The dipole moment μ_z of divinylborane from density matrices under an energy cap

Divinylborane, C₄H₇B, is the planar all-trans zigzag CH₂–CH–BH–CH–CH₂, numbered 1 to 5 in that order. Its chain bonds lie in the yz plane at ±30° to +y, with the even atoms towards +z, and all its angles are 120°. Its bonds, and their symmetric copies, are C1–C2 = 1.35, C2–B3 = 1.55, C–H = 1.09 and B–H = 1.19 Å. Ĥ is the Coulomb Hamiltonian of 4 π electrons (32 more are frozen) in 5 orbitals: π₁² π₂² of Hartree–Fock (RHF) in cc-pVDZ, and the 3 virtual π combinations closest to the STO-3G space. Its rounded integrals define a finite-basis problem, not the continuum one. Energies are in mEh, with totals counted from E(RHF) = −180.202 Eh. The Fock levels are π₁ −396 (25% each on C2 and C4), π₂ −359, π₃ 155 (48% on B3), π₄ 296 (26% each on C2 and C4) and π₅ 423 (41% on B3). Percentages are uncertified weights of orbitals on atoms and, below, of vectors in excitations i → a of the RHF determinant (only the largest are listed).

ψ is the lowest of 28 ¹A₁ states (in C₂v), and A is the dipole moment μ_z, Σqz over all charges q, about the centre of nuclear charge (in D). Operators are projected on these states. Enclose ⟨A⟩ in ψ by semidefinite programs over the 106 elements of the one- and two-electron density matrices, given the electron number N, the spin S and an upper bound U on the energy. Bounds are rounded outwards. Widths are taken from the printed bounds; other table entries, intermediate steps and diagnostics use unrounded values.

The one-electron matrix of A has the rounded eigenvalues −2.14, −2.01, 1.14, 1.17, 1.72, and the frozen electrons add 1.83. Filling the unrounded ones from either end with 2 pairs gives A₋ = −6.5 ≤ A ≤ A₊ = 7.6. Shell by shell, RHF gives 1.8317 (frozen electrons) − 2×0.4367 (π₁) − 2×0.3823 (π₂) ≈ 0.194. Every state has ⟨O†O⟩ ≥ 0 for O ~ aa (D), a†a† (Q) and a†a (G), and ⟨O†O + OO†⟩ ≥ 0 for aaa (T1) and a†aa (T2). For O ~ a†a that keep its spin and spatial symmetry, the eigenstate ψ also obeys 4 Brillouin equations ⟨[Ĥ, O]⟩ = 0 (B) and, being the lowest, stability, ⟨[O†, [Ĥ, O]]⟩ ≥ 0 (St). So ⟨A⟩ lies between the extremes of A over all density matrices that pass these tests and have ⟨Ĥ⟩ ≤ U; no gap is needed. With U = −49.17, from full CI, verified dual solutions give these intervals, whose widths are in units of 0.0910, the distance from RHF's 0.1937 to the uncertified true 0.2847:
conditions | largest block | seconds | energy ≥ | ⟨A⟩ | width
D and occupations ≤ 2 | 9 | 0.10 | −586 | [−6.1, 6.5] | 140
DQ | 9 | 0.090 | −63 | [−0.6, 1.3] | 21
DQG | 13 | 0.15 | −49.65 | [0.12, 0.46] | 3.7
DQG + B | 13 | 0.15 | −49.65 | [0.266, 0.318] | 0.57
DQG + T1 + T2 | 63 | 0.99 | −49.179 | [0.262, 0.308] | 0.51
DQG + T1 + T2 + B | 63 | 0.85 | −49.179 | [0.2814, 0.2880] | 0.073

B removes 85% of the DQG width. It cannot raise the energy bound, since the relaxed set is closed under orbital rotations. T1 and T2 take the distance from that bound to U from 0.48 to 0.009, for which a square-root law predicts a width of 0.34×√(0.009/0.48) ≈ 0.047; it is 0.046. Keeping occupations between 0 and 2, DQG + B gives [0.24, 0.57] without D, [0.265, 0.324] without Q and [0.19, 0.60] without G.

On states of this N and S, with the squares O†O sorted by O's spin, the DQG certificates read, with rounded multipliers, A − 0.12 ⪰ 0.176(U − Ĥ) + squares, whose mean in ψ includes 47% from singlet G, 27% from singlet D and 18% from triplet G; and 0.46 − A ⪰ 0.177(U − Ĥ) + squares, whose mean in ψ includes 37% from singlet G, 36% from singlet D and 15% from triplet G. DQG's extreme one-electron density matrices (uncertified) differ most in:
element | of A | at the minimum | in ψ | at the maximum
π₂–π₄ | 1.57 | −0.011 | 0.009 | 0.039
π₁–π₅ | 1.65 | −0.026 | 0.001 | 0.024
π₃ | 1.14 | 0.050 | 0.052 | 0.056
π₁–π₃ | 0.53 | 0.017 | 0.027 | 0.022
The minimum has |⟨[Ĥ, O]⟩| = 35 for the rotation of π₁ into π₅, and a violated doublet T2 condition, led by a†(π₂) a(π₁) a(π₃). The maximum has |⟨[Ĥ, O]⟩| = 35 for the rotation of π₁ into π₅, and a violated doublet T2 condition, led by a†(π₂) a(π₁) a(π₃).

Looser caps give these intervals, beside the extremes over genuine states under the same cap:
cap U | all ¹A₁ states (uncertified) | DQG | DQG + B | DQG + B + St
none | – | [−6.5, 7.6] | [−2.5, 5.7] | [−1.3, 4.2]
0 (RHF) | [−1.4, 2.0] | [−1.5, 2.1] | [0.07, 0.81] | [0.08, 0.81]
−47.6 (CISD) | [−0.02, 0.59] | [−0.06, 0.64] | [0.24, 0.35] | [0.24, 0.35]
−49.17 (full CI) | [0.262, 0.307] | [0.12, 0.46] | [0.266, 0.318] | [0.266, 0.318]

Under the RHF and CISD caps, DQG + B gives a narrower interval than perfect knowledge of which density matrices belong to states would. With no cap, B and St leave 39% of DQG's interval, and B alone 58%. The RHF value, 0.19366, is first excluded by DQG + B, and DQG + T1 + T2 + B proves that correlation in this space raises ⟨A⟩ by 0.0877 to 0.0944 D. ⟨A⟩ is positive, as DQG is the first to prove.